Moment hierarchy for the mixed-spin (1/2, 5/2) Heisenberg model on the two-sublattice square-octagon lattice, J = (1, 0.2)

Spins 1/2 (A sites) and 5/2 (B sites) sit on the infinite square-octagon lattice (4.8²). Its 2D cell has eight sites (A1 to A4, B1 to B4), and B3(0,−1) is B3 shifted by (0,−1) cells. Each cell's twelve bonds form two symmetry classes:
class 1, J₁ = 1: A1–B3, A1–B4, A2–B1, A2–B2, A3–B1, A3–B2, A4–B3, A4–B4 (making squares)
class 2, J₂ = 0.2: A1–B1, A2–B3(0,−1), A3–B4(−1,0), A4–B2(1,1) (making dimers)
H = Σ J Sᵢ·Sⱼ counts each bond once, with ħ = 1. Bound the ground-state energy per site, e.

Bounds and proved ranges are rounded outwards (lower ends down, upper ends up), and a tiny safety margin can shift even round values. Gaps and percentages come from the printed numbers.

Let c₁, c₂ be the means of ⟨S·S⟩ over each class. Then e = c₁ + 0.1 c₂. Squares give a first bound. Their four-spin terms cancel by S×S = iS, and an unbonded pair is given its extreme S·S.
Let S be A1's spin, and L₁ the sum over B3, B4 and L₂ the spin of B1. For U = −6.41 S − 0.5 L₁ − 0.09 L₂ + iS×(L₁ + 0.19 L₂) and V = 3.2 + S·(L₁ + 0.19 L₂),
  0 ≤ U†·U + V² = 41.056075 + 23.63 S·L₁ + 4.7353 S·L₂ + L₁² + 0.375 L₁·L₂ + 0.035175 L₂².
On average S·L₁ = 2c₁, S·L₂ = c₂, L₁² ≤ 30, L₁·L₂ ≤ 12.5 and L₂² = 8.75, so 47.26 c₁ + 4.7353 c₂ ≥ −12168217/160000.
Multiplying by 0.02116 gives e ≥ −1.60925 + R, with the remainder R = −0.00003 c₁ − 0.0002 c₂ (rounded away from zero). Since c₁ ≤ 5/4 and c₂ ≤ 5/4, R ≥ −0.00029. So e ≥ −1.6096.

Any state bounds e from above. These repeat a unit along the given cell vectors, perhaps with commuting or disjoint gates on top, so that interval arithmetic can evaluate them on the infinite lattice.
optimized unit | repeated by | e ≤
eight unentangled spins | (1,0) (0,1) | −1.375 + 10⁻⁶
eight spins with 12 commuting gates exp(−iθSᶻSᶻ), one a bond, in local axes | (1,0) (0,1) | −1.5837
one 8-site cluster | (1,0) (0,1) | −1.5997
one 8-site cluster joined by three 2-site gates | (1,0) (0,1) | −1.6025

The matrix ⟨P†Q⟩ over any list of operators is positive semidefinite in every state. A ground state averaged over symmetries keeps its energy, so entries can be equated under translations and 8 point operations, and many vanish or coincide by spin symmetries and time reversal. Optimizing over the remaining entries, or moments, is a semidefinite program, whose dual certificate is verified in interval arithmetic. Lists are centred on A1 and B1, with 1 included, and reach is the sum of an operator's sites' distances from the centre, in bonds. For example, with A1, B3, B1 as sites 0 to 2, the matrix's real part, summed over components, includes
P \ Q | S₀ | S₁ | S₂ | iS₀×S₁ | iS₀×S₂
S₀ | 3/4 | c₁ | c₂ | −c₁ | −c₂
S₁ | c₁ | 35/4 | ⟨S₁·S₂⟩ | c₁ | 0
S₂ | c₂ | ⟨S₁·S₂⟩ | 35/4 | 0 | c₂
iS₀×S₁ | −c₁ | c₁ | 0 | 35/8 − (1/2)c₁ | (1/2)⟨S₁·S₂⟩
iS₀×S₂ | −c₂ | 0 | c₂ | (1/2)⟨S₁·S₂⟩ | 35/8 − (1/2)c₂

rung | operators added (how many at each centre) | moments | e ≥ | relative gap to −1.6025 | uncertified c₁, c₂ | seconds
1 | Sᵢ to reach 1 (4+4) | 6 | −2.8180 | 76% | −2.56, −2.56 | <0.1
2 | Sᵢ to reach 6 (57+57) | 130 | −2.8180 | 76% | −2.56, −2.56 | <0.1
3 | Sᵢ·Sⱼ on bonds to reach 7 (33+33) | 225 | −1.7475 | 9.0% | −1.61, −1.41 | 0.1
4 | Sᵢ×Sⱼ on bonds to reach 7 (33+33) | 410 | −1.6612 | 3.7% | −1.54, −1.23 | 0.3
5 | rank-2 SᵢSⱼ on bonds to reach 7 (33+33) | 410 | −1.6584 | 3.5% | −1.54, −1.23 | 0.3
6 | products of spins two steps apart to reach 2 (24+24) | 750 | −1.6039 | 0.087% | −1.49, −1.10 | 0.6
7 | three-spin products to reach 4 (40+40) | 1372 | −1.6033 | 0.050% | −1.49, −1.09 | 2
8 | Sᵢ·Sⱼ on bonds to reach 11 (72+72); Sᵢ×Sⱼ on bonds to reach 13 (99+99); rank-2 SᵢSⱼ on bonds to reach 11 (72+72); products of spins two steps apart to reach 10 (300+300); three-spin products to reach 8 (112+112) | 6826 | −1.6032 | 0.044% | −1.49, −1.09 | 150
Rank 2 is the symmetric traceless part of the tensor product, and pairs two steps apart get all three products. Three-spin products live on connected triples, as Sᵢ(Sⱼ·Sₖ) and Sᵢ·(Sⱼ×Sₖ). The levels of a two-arm star require 2c₁ ≥ −3, but rungs 1, 2, 3, 4 and 5 have −5.12, −5.12, −3.22, −3.08 and −3.08. Rung 6 has −2.98.

Starting from rung 7's −1.6033, each group of operators is either dropped or extended by one shell, and the extensions' gains were used to choose rung 8:
operators | e ≥ if dropped | next reach (how many) | moments | e ≥ if extended
Sᵢ | −1.6040 | 7 (76+76) | 1602 | −1.6033
Sᵢ·Sⱼ on bonds | −1.6033 | 9 (51+51) | 1476 | −1.6033
Sᵢ×Sⱼ on bonds | −1.6050 | 9 (51+51) | 1580 | −1.6033
rank-2 SᵢSⱼ on bonds | −1.6033 | 9 (51+51) | 1684 | −1.6033
products of spins two steps apart | −1.6035 | 4 (60+60) | 1699 | −1.6032
three-spin products | −1.6039 | 5 (52+52) | 1612 | −1.6033

Rung 8 raises the −1.6096 worked out above to −1.6032, with a separate certificate that isn't printed. So −1.6032 ≤ e ≤ −1.6025. Quantum Monte Carlo on 800 sites at temperature 1/120 (after a run at 1/20 came out above the upper bound) gives an uncertified −1.6029 ± 0.0002. Minimizing and maximizing a mean under rung 7 and e ≤ −1.6025 bounds it too.
symmetry-averaged mean | rung 8, uncertified | best trial state | proved range
c₁ | −1.494 | −1.494 | −1.498 to −1.488
c₂ | −1.093 | −1.087 | −1.135 to −1.051
S·S on A1–A4 (2 steps) | 0.249 | not run | ≥ 0.247
S·S on A1–A2 (2 steps) | 0.183 | not run | 0.173 to 0.193
S·S on A1–B2 (3 steps) | −1.026 | not run | −1.075 to −0.978
S·S on A1–B2(1,0) (3 steps) | −1.021 | not run | −1.067 to −0.980
S·S on A1–A4(−1,0) (4 steps) | 0.176 | not run | not run

At other values of J₂, rung 7 and a state with commuting gates, its repeating unit and angles chosen afresh for each row, give these bounds, beside the rung's uncertified means:
J₂ | e ≥ | e ≤ | relative gap | c₁ | c₂ | S·S on A1–A4
−0.4 | −1.7165 | −1.6883 | 1.7% | −1.49 | 1.12 | 0.25
−0.2 | −1.6062 | −1.5804 | 1.6% | −1.50 | 1.09 | 0.25
0 | −1.5001 | −1.4755 | 1.7% | −1.50 | −0.01 | 0.25
0.4 | −1.7180 | −1.7009 | 1.0% | −1.48 | −1.20 | 0.25
0.6 | −1.8419 | −1.8260 | 0.87% | −1.46 | −1.28 | 0.24
1 | −2.1106 | −2.0948 | 0.75% | −1.41 | −1.40 | 0.23